Ternary alloy on the fcc lattice: how to share the energy among clusters

The infinite fcc lattice consists of the integer points (x, y, z) with x + y + z even, with metric R² = x² + y² + z². Each site holds an atom X, Y or Z. An X or Y has the energy −μ, and a pair of them has V, labelled by its symmetry class and species. Z has no energy.

class | R² | example | pairs per site
1 | 2 | (0,0,0) to (1,1,0) | 6
3 | 6 | (0,0,0) to (2,1,1) | 12

Bound the ground-state energy per site, E₀, for (V₁_XX, V₁_YY, V₁_XY, V₃_XX, V₃_YY, V₃_XY, μ_X, μ_Y) = (5, 2, −2, −2, 2, 1, 2, 10), (3, 2, 2, 1, 1, −1, 19, 12) and (8, 5, 5, 3, 2, −1, 13, 38).

Lower bounds given as decimals are rounded down. Gaps come from the printed bounds.

With θ and P the fractions of sites and of ordered pairs that hold those species, the energy per site is E = 6V₁_XX P₁_XX + 6V₁_YY P₁_YY + 12V₁_XY P₁_XY + 12V₃_XX P₃_XX + 12V₃_YY P₃_YY + 24V₃_XY P₃_XY − μ_X θ_X − μ_Y θ_Y. If a cluster's energy ε averages to E over its symmetry images, then E₀ ≥ min ε. Equal shares divide each coefficient by the number of such terms in the cluster. Optimized shares, from a linear program, move weight between terms that are congruent under the lattice's symmetries. Consistent marginals also allow differences of congruent products that are not in H, which average to zero too. Every bound is checked exactly on all states. The clusters need not be nested, and a site's letter also stands for its value.

sites | cluster | terms in θ_X, θ_Y, P₁_XX, P₁_YY, P₁_XY, P₃_XX, P₃_YY, P₃_XY | states up to symmetry
4 | a (0,−1,−1), b (2,0,0), c (1,1,0), d (1,0,1) | 4, 4, 3, 3, 6, 3, 3, 6 | 30
5 | a (0,0,0), b (2,0,0), c (1,1,0), d (0,1,1), e (2,1,1) | 5, 5, 6, 6, 12, 2, 2, 4 | 81
7 | a (0,1,−1), b (1,2,−1), c (0,0,0), d (1,1,0), e (2,2,0), f (1,0,1), g (2,1,1) | 7, 7, 12, 12, 24, 6, 6, 12 | 276
8 | a (1,0,−1), b (0,1,−1), c (−1,−1,0), d (0,0,0), e (1,1,0), f (2,2,0), g (1,0,1), k (0,1,1) | 8, 8, 13, 13, 26, 10, 10, 20 | 1215

The 4-site cluster can be checked by hand. The table below lists its states up to symmetry, with their sums of the terms in θ_X, θ_Y, P₁_XX, P₁_YY, P₁_XY, P₃_XX, P₃_YY, P₃_XY, and their energies.
For (5, 2, −2, −2, 2, 1, 2, 10), equal shares for (θ_X, θ_Y, P₁_XX, P₁_YY, P₁_XY, P₃_XX, P₃_YY, P₃_XY) are (−1/2, −5/2, 10, 4, −4, −8, 8, 4), which gives ε₁ ≥ −14. Adding −(9/14)(bˣ + cˣ + dˣ) + (27/14)aˣ + (17/14)(bʸ + cʸ + dʸ) − (51/14)aʸ + (31/7)(aˣbʸ + aˣcʸ + aˣdʸ) − (31/7)(aʸbˣ + aʸcˣ + aʸdˣ) (aˣ is 1 if a holds X, and otherwise 0), which averages to 0, gives ε₁′ ≥ −54/7.
For (3, 2, 2, 1, 1, −1, 19, 12), equal shares are (−19/4, −3, 6, 4, 4, 4, 4, −4), which gives ε₂ ≥ −59/4. Adding −(17/12)(bˣ + cˣ + dˣ) + (17/4)aˣ − (17/6)(bʸ + cʸ + dʸ) + (17/2)aʸ + (11/6)(aˣbʸ + aˣcʸ + aˣdʸ) − (11/6)(aʸbˣ + aʸcˣ + aʸdˣ), which averages to 0, gives ε₂′ ≥ −25/2.
For (8, 5, 5, 3, 2, −1, 13, 38), equal shares are (−13/4, −19/2, 16, 10, 10, 12, 8, −4), which gives ε₃ ≥ −81/4. Adding −(27/4)(bˣ + cˣ + dˣ) + (81/4)aˣ − 2(bʸ + cʸ + dʸ) + 6aʸ − (9/2)(aˣbʸ + aˣcʸ + aˣdʸ) + (9/2)(aʸbˣ + aʸcˣ + aʸdˣ), which averages to 0, gives ε₃′ ≥ −13.

abcd | sums of its terms | 2ε₁ | 7ε₁′ | 4ε₂ | 6ε₂′ | 4ε₃ | 2ε₃′
ZZZZ | 0, 0, 0, 0, 0, 0, 0, 0 | 0 | 0 | 0 | 0 | 0 | 0
ZZZX | 1, 0, 0, 0, 0, 0, 0, 0 | −1 | −8 | −19 | −37 | −13 | −20
ZZZY | 0, 1, 0, 0, 0, 0, 0, 0 | −5 | −9 | −12 | −35 | −38 | −23
ZZXX | 2, 0, 1, 0, 0, 0, 0, 0 | 18 | 54 | −14 | −38 | 38 | −8
ZZXY | 1, 1, 0, 0, 1, 0, 0, 0 | −14 | −45 | −15 | −48 | −11 | −23
ZZYY | 0, 2, 0, 1, 0, 0, 0, 0 | −2 | 10 | −8 | −46 | −36 | −26
ZXXX | 3, 0, 3, 0, 0, 0, 0, 0 | 57 | 186 | 15 | −3 | 153 | 36
ZXXY | 2, 1, 1, 0, 2, 0, 0, 0 | −3 | −11 | 6 | −25 | 80 | 9
ZXYY | 1, 2, 0, 1, 2, 0, 0, 0 | −19 | −54 | 5 | −35 | 31 | −6
ZYYY | 0, 3, 0, 3, 0, 0, 0, 0 | 9 | 57 | 12 | −33 | 6 | −9
XZZZ | 1, 0, 0, 0, 0, 0, 0, 0 | −1 | 10 | −19 | −3 | −13 | 34
XZZX | 2, 0, 0, 0, 0, 1, 0, 0 | −18 | −54 | −22 | −16 | 22 | 38
XZZY | 1, 1, 0, 0, 0, 0, 0, 1 | 2 | 60 | −47 | −51 | −67 | −6
XZXX | 3, 0, 1, 0, 0, 2, 0, 0 | −15 | −48 | −1 | 7 | 121 | 74
XZXY | 2, 1, 0, 0, 1, 1, 0, 1 | −23 | −32 | −34 | −40 | 8 | 18
XZYY | 1, 2, 0, 1, 0, 0, 0, 2 | 13 | 138 | −59 | −75 | −81 | −26
XXXX | 4, 0, 3, 0, 0, 3, 0, 0 | 8 | 28 | 44 | 66 | 284 | 142
XXXY | 3, 1, 1, 0, 2, 2, 0, 1 | −28 | −54 | 3 | 7 | 147 | 74
XXYY | 2, 2, 0, 1, 2, 1, 0, 2 | −20 | 18 | −30 | −40 | 34 | 18
XYYY | 1, 3, 0, 3, 0, 0, 0, 3 | 32 | 244 | −55 | −75 | −55 | −26
YZZZ | 0, 1, 0, 0, 0, 0, 0, 0 | −5 | −43 | −12 | 33 | −38 | −7
YZZX | 1, 1, 0, 0, 0, 0, 0, 1 | 2 | −54 | −47 | −39 | −67 | −26
YZZY | 0, 2, 0, 0, 0, 0, 1, 0 | 6 | 4 | −8 | 22 | −44 | −14
YZXX | 2, 1, 1, 0, 0, 0, 0, 2 | 29 | 5 | −58 | −75 | −32 | −13
YZXY | 1, 2, 0, 0, 1, 0, 1, 1 | 5 | −35 | −27 | −26 | −33 | −13
YZYY | 0, 3, 0, 1, 0, 0, 2, 0 | 25 | 79 | 12 | 35 | −10 | −1
YXXX | 3, 1, 3, 0, 0, 0, 0, 3 | 76 | 134 | −45 | −75 | 67 | 32
YXXY | 2, 2, 1, 0, 2, 0, 1, 2 | 24 | −4 | −22 | −38 | 42 | 20
YXYY | 1, 3, 0, 1, 2, 0, 2, 1 | 16 | 12 | 9 | 11 | 41 | 20
YYYY | 0, 4, 0, 3, 0, 0, 3, 0 | 52 | 182 | 48 | 72 | 64 | 32

For (5, 2, −2, −2, 2, 1, 2, 10), take species Y at (0,0,0), (0,1,3); species Z at (1,0,1), (1,1,2); otherwise species X, with periods (2,0,0), (0,2,0), (0,0,4) (8-site cell). Its moments (θ_X, θ_Y, P₁_XX, P₁_YY, P₁_XY, P₃_XX, P₃_YY, P₃_XY) are (1/2, 1/4, 1/6, 1/24, 1/6, 1/3, 1/24, 1/12), so E₀ ≤ −7. The table gives a lowest state of each cluster under equal shares, and its lower bounds. Gaps, in brackets, are relative to the ordering energy (a uniformly random configuration’s energy minus this one’s), 2/3 + 7 = 23/3. An entry “same” repeats the bound to its left.

sites | lowest state | equal | optimized | marginals
4 | XXXY | −14 (91%) | −54/7 (9.3%) | same
5 | XXYXX | −128/5 (243%) | −15 (104%) | same
7 | ZXXYZYX | −138/7 (166%) | −118/9 (80%) | same
8 | XXXYYXXX | −412/13 (322%) | −7.616 (8.0%) | −96/13 (5.0%)

So −96/13 ≤ E₀ ≤ −7. On 4 sites equal shares pick XXXY, which, averaged over the cluster's symmetries, gives ⟨aʸbˣ⟩ = 0 but ⟨aˣbʸ⟩ = 1/3, although these are congruent.

For (3, 2, 2, 1, 1, −1, 19, 12), take species Y where 3x + z ≡ 0, 3 mod 6; species X for 1, 5; otherwise species Z (6-site cell). Its moments are (1/3, 1/3, 1/18, 1/9, 1/9, 1/18, 0, 1/6), so E₀ ≤ −26/3. Gaps, in brackets, are relative to the ordering energy, −13/3 + 26/3 = 13/3.

sites | lowest state | equal | optimized | marginals
4 | XZYY | −59/4 (140%) | −25/2 (88%) | same
5 | XXZYY | −102/5 (271%) | −14 (123%) | same
7 | XXYZYXX | −79/7 (60%) | −242/27 (6.8%) | −80/9 (5.1%)
8 | XXYZZYXX | −2201/130 (191%) | −8.913 (5.7%) | −8.841 (4.0%)

So −8.841 ≤ E₀ ≤ −26/3. On 4 sites equal shares pick XZYY, which gives ⟨aˣ⟩ = 1 but ⟨bˣ⟩ = 0. On 7 sites optimized shares still allow ZZZXXYZ (4/27), ZXXZXYY (8/27), ZXXYZZY (2/27), ZXYXXYZ (2/9), ZXYYYXZ (2/9) and XXYZYXX (1/27), which give ⟨aʸdˣeˣ⟩ = 4/81 but ⟨aʸbˣeˣ⟩ = 1/27.

For (8, 5, 5, 3, 2, −1, 13, 38), take species X where 3x + z ≡ 0 mod 6; species Y for 1, 5; otherwise species Z (6-site cell). Its moments are (1/6, 1/3, 0, 1/18, 1/18, 0, 1/18, 1/9), so E₀ ≤ −67/6. Gaps, in brackets, are relative to the ordering energy, 7/3 + 67/6 = 27/2.

sites | lowest state | equal | optimized | marginals
4 | XZYY | −81/4 (67%) | −13 (14%) | same
5 | XXZYY | −112/5 (83%) | −103/7 (26%) | same
7 | ZXYZYXZ | −95/7 (18%) | −23/2 (2.5%) | −101/9 (0.41%)
8 | YYXZZXYY | −22.435 (83%) | −249/22 (1.1%) | −67/6

So E₀ = −67/6. On 7 sites optimized shares still allow ZZZXZZY (1/10), ZZYYYZZ (3/10), ZXYZZYY (3/10), ZXYZYZY (1/5) and ZXYYZZY (1/10), which give ⟨aʸdʸeʸ⟩ = 1/60 but ⟨aʸbʸcʸ⟩ = 1/20.

The linear programs for the two largest clusters took 0.1 s on 7 sites and 0.6 s on 8 sites.